Bounds on the magnetization curve of the spin-1/2 Heisenberg antiferromagnet on the triangular kagome lattice with the short diagonals of its dodecagons, J = (1, 1, 1, 3/4)

Spins 1/2 sit on the infinite triangular kagome lattice with the short diagonals of its dodecagons. Its 2D cell has nine sites (A1 to A3, B1 to B6), and B1(0,−1) is B1 shifted by (0,−1) cells. Each cell's 30 bonds form four symmetry classes:
class 1, J₁ = 1: A1–B1(0,−1), A1–B3(1,−1), A1–B4, A1–B6, A2–B1, A2–B2, A2–B4, A2–B5, A3–B2, A3–B3, A3–B5(−1,0), A3–B6 (making a connected net)
class 2, J₂ = 1: B1–B3(1,0), B1–B5, B2–B4, B2–B6, B3–B5(−1,0), B4–B6 (making triangles)
class 3, J₃ = 1: A1–A2, A1–A2(0,−1), A1–A3, A1–A3(1,−1), A2–A3, A2–A3(1,0) (short diagonals, making a connected net)
class 4, J₄ = 3/4: B1–B2, B1–B6(0,1), B2–B3, B3–B4(−1,1), B4–B5, B5–B6(1,0) (short diagonals, making hexagons)
H = Σ J Sᵢ·Sⱼ − h Σ Sᶻᵢ counts each bond once, with ħ = 1. Bound the ground-state energy per site e at every h ≥ 0, and the field h* at which all spins become polarized.

Decimal bounds and ranges are rounded outwards (lower ends down, upper ends up). Gaps and the trial energy's size come from the rounded bounds.

Let c₁, c₂, c₃, c₄ be the mean of ⟨S·S⟩ over each class, and m that of ⟨Sᶻ⟩, which by site letter is m = (1/3)m(A) + (2/3)m(B). Then e = (4/3)c₁ + (2/3)c₂ + (2/3)c₃ + (1/2)c₄ − hm. A piece with total spin T has Tᶻ ≤ T, so any rising line under its levels, plotted against T, is an operator inequality in Tᶻ. Averaged over the piece's symmetry copies, it holds for these means in any state. S₁, S₂, … are a piece's spins as listed, and a sum of spins shares its letter with its quantum number.

The bond A1–B1(0,−1) has levels −3/4, 1/4 at T = 0, 1, so c₁ ≥ max[−3/4, m(A) + m(B) − 3/4].
The bond B1–B3(1,0) likewise gives c₂ ≥ max[−3/4, 2m(B) − 3/4].
The bond A1–A2 likewise gives c₃ ≥ max[−3/4, 2m(A) − 3/4].
The bond B1–B2 likewise gives c₄ ≥ max[−3/4, 2m(B) − 3/4].
(a) On the square pyramid {A1, B4, B1(0,−1), B6, B3(1,−1)}, K = S₂+S₃, L = S₄+S₅ and T = S₁+K+L give S₁·K + S₁·L + K·L = (1/2)T(T+1) − (1/2)L(L+1) − (1/2)K(K+1) − 3/8. Its lowest level for each T is −2, −1/2, 2 at T = 1/2, 3/2, 5/2, and Tᶻ averages to m(A) + 4m(B). So
  4c₁ + 2c₂ + 2c₄ ≥ max[−2, (3/2)m(A) + 6m(B) − 11/4, (5/2)m(A) + 10m(B) − 17/4].
(b) On the triangle {A1, A2, A3}, T = S₁+S₂+S₃ gives S₁·S₂ + S₁·S₃ + S₂·S₃ = (1/2)T(T+1) − 9/8. Its lowest level for each T is −3/4, 3/4 at T = 1/2, 3/2, and Tᶻ averages to 3m(A). So
  3c₃ ≥ max[−3/4, (9/2)m(A) − 3/2].
(c) The triangle {B1, A1(0,1), B3(1,0)} has the levels of (b), and Tᶻ averages to m(A) + 2m(B). So
  2c₁ + c₂ ≥ max[−3/4, (3/2)m(A) + 3m(B) − 3/2].

Minimizing e under these, with c₁ ≤ 1/4, c₂ ≤ 1/4, c₃ ≤ 1/4, c₄ ≤ 1/4, |m(A)| ≤ 1/2 and |m(B)| ≤ 1/2, gives a broken line:
h | optimal c₁, c₂, c₃, c₄ | optimal m(A), m(B) | e ≥
0 to 9/4 | −1/12, −7/12, −1/4, −1/4 | 1/6, 1/12 | −19/24 − (1/9)h
9/4 to 3 | −1/6, −5/12, −1/4, 0 | 1/6, 1/6 | −2/3 − (1/6)h
3 to 9/2 | −1/12, −1/12, −1/4, 0 | 1/6, 1/3 | −1/3 − (5/18)h
9/2 to 5 | −1/48, 1/6, −1/4, 1/4 | 1/6, 11/24 | 1/24 − (13/36)h
5 to 11/2 | 1/24, 1/4, −1/4, 1/4 | 1/6, 1/2 | 13/72 − (7/18)h
above 11/2 | 1/4, 1/4, 1/4, 1/4 | 1/2, 1/2 | 19/24 − (1/2)h
As e is concave in h, and its slope is at least −1/2, only the corners need proof, each by a positive combination of the inequalities. For example:
  h = 0: e = (1/2)(2c₁ + c₂ + c₄) + (2/3)c₃ + (1/6)(2c₁ + c₂) ≥ −1/2 − 1/6 − 1/8 = −19/24
  h = 9/2: e = (1/8)(8c₁ + 4c₂ + 4c₄ − 5m(A) − 20m(B)) + (1/4)c₃ + (5/24)(2c₃ − 3m(A)) + (1/12)(4c₁ + 2c₂ − 3m(A) − 6m(B)) ≥ −17/16 − 1/16 − 5/24 − 1/4 = −19/12
  h = 11/2: e = (1/3)(−m(B)) + (1/6)(−c₄) + (1/6)(8c₁ + 4c₂ + 4c₄ − 5m(A) − 20m(B)) + (1/3)(2c₃ − 3m(A)) ≥ −1/6 − 1/24 − 17/12 − 1/3 = −47/24

Trial states give upper bounds. In the cone state the spins have azimuth 0° at A1, 120° at A2, 240° at A3, 240° at B1, 0° at B2, 120° at B3, 240° at B4, 0° at B5, 120° at B6 in every cell, and one polar angle θ. So e ≤ −(19/48) sin²θ + (19/24) cos²θ − (1/2)h cos θ, which is least at cos θ = (4/19)h, up to 1.
State 1 has all spins up: c₁ = 1/4, c₂ = 1/4, c₃ = 1/4, c₄ = 1/4 and m = 1/2, so e ≤ 19/24 − (1/2)h.

The pieces are added one at a time below. Gaps are relative to 0.395, the size of the trial energy at h = 0. The last column is what the inequalities allow once e is at most the trial energy, before that is rounded.
h | e ≥ from bonds | with (a) | with (b) | with (c) | e ≤ | gap | m over its saturated value
0 | −2.375 | −1.209 | −0.875 | −0.792 | −0.395 (cone) | 101% | ≤ 0.52
1 | −2.375 | −1.292 | −0.987 | −0.903 | −0.448 (cone) | 115% | ≤ 0.65
2 | −2.375 | −1.375 | −1.098 | −1.014 | −0.606 (cone) | 103% | ≤ 0.78
3 | −2.375 | −1.459 | −1.209 | −1.167 | −0.869 (cone) | 75% | 0.05 to 0.88
4 | −2.375 | −1.709 | −1.487 | −1.445 | −1.237 (cone) | 53% | 0.22 to 0.97
5 | −2.375 | −1.959 | −1.764 | −1.764 | −1.708 (state 1) | 14% | 0.54 to 1.00

Above h = 11/2 the lower bound equals the polarized state's energy, so h* ≤ 11/2. The cone is lower than that state up to h = 19/4. Small tilts εu, with u = 3, 0, −3, −1, 1, 0, −1, 1, 0 on A1, A2, A3, B1, B2, B3, B4, B5, B6, do better. As Σ(uᵢ − uⱼ)² is 104, 12, 108 and 12 by class, they change a cell's energy by ε²/2 times hΣSᵢuᵢ² − ΣJSᵢSⱼ(uᵢ − uⱼ)² = 11h − 233/4, which is negative for h < 233/44. So 5.295 ≤ h* ≤ 5.500.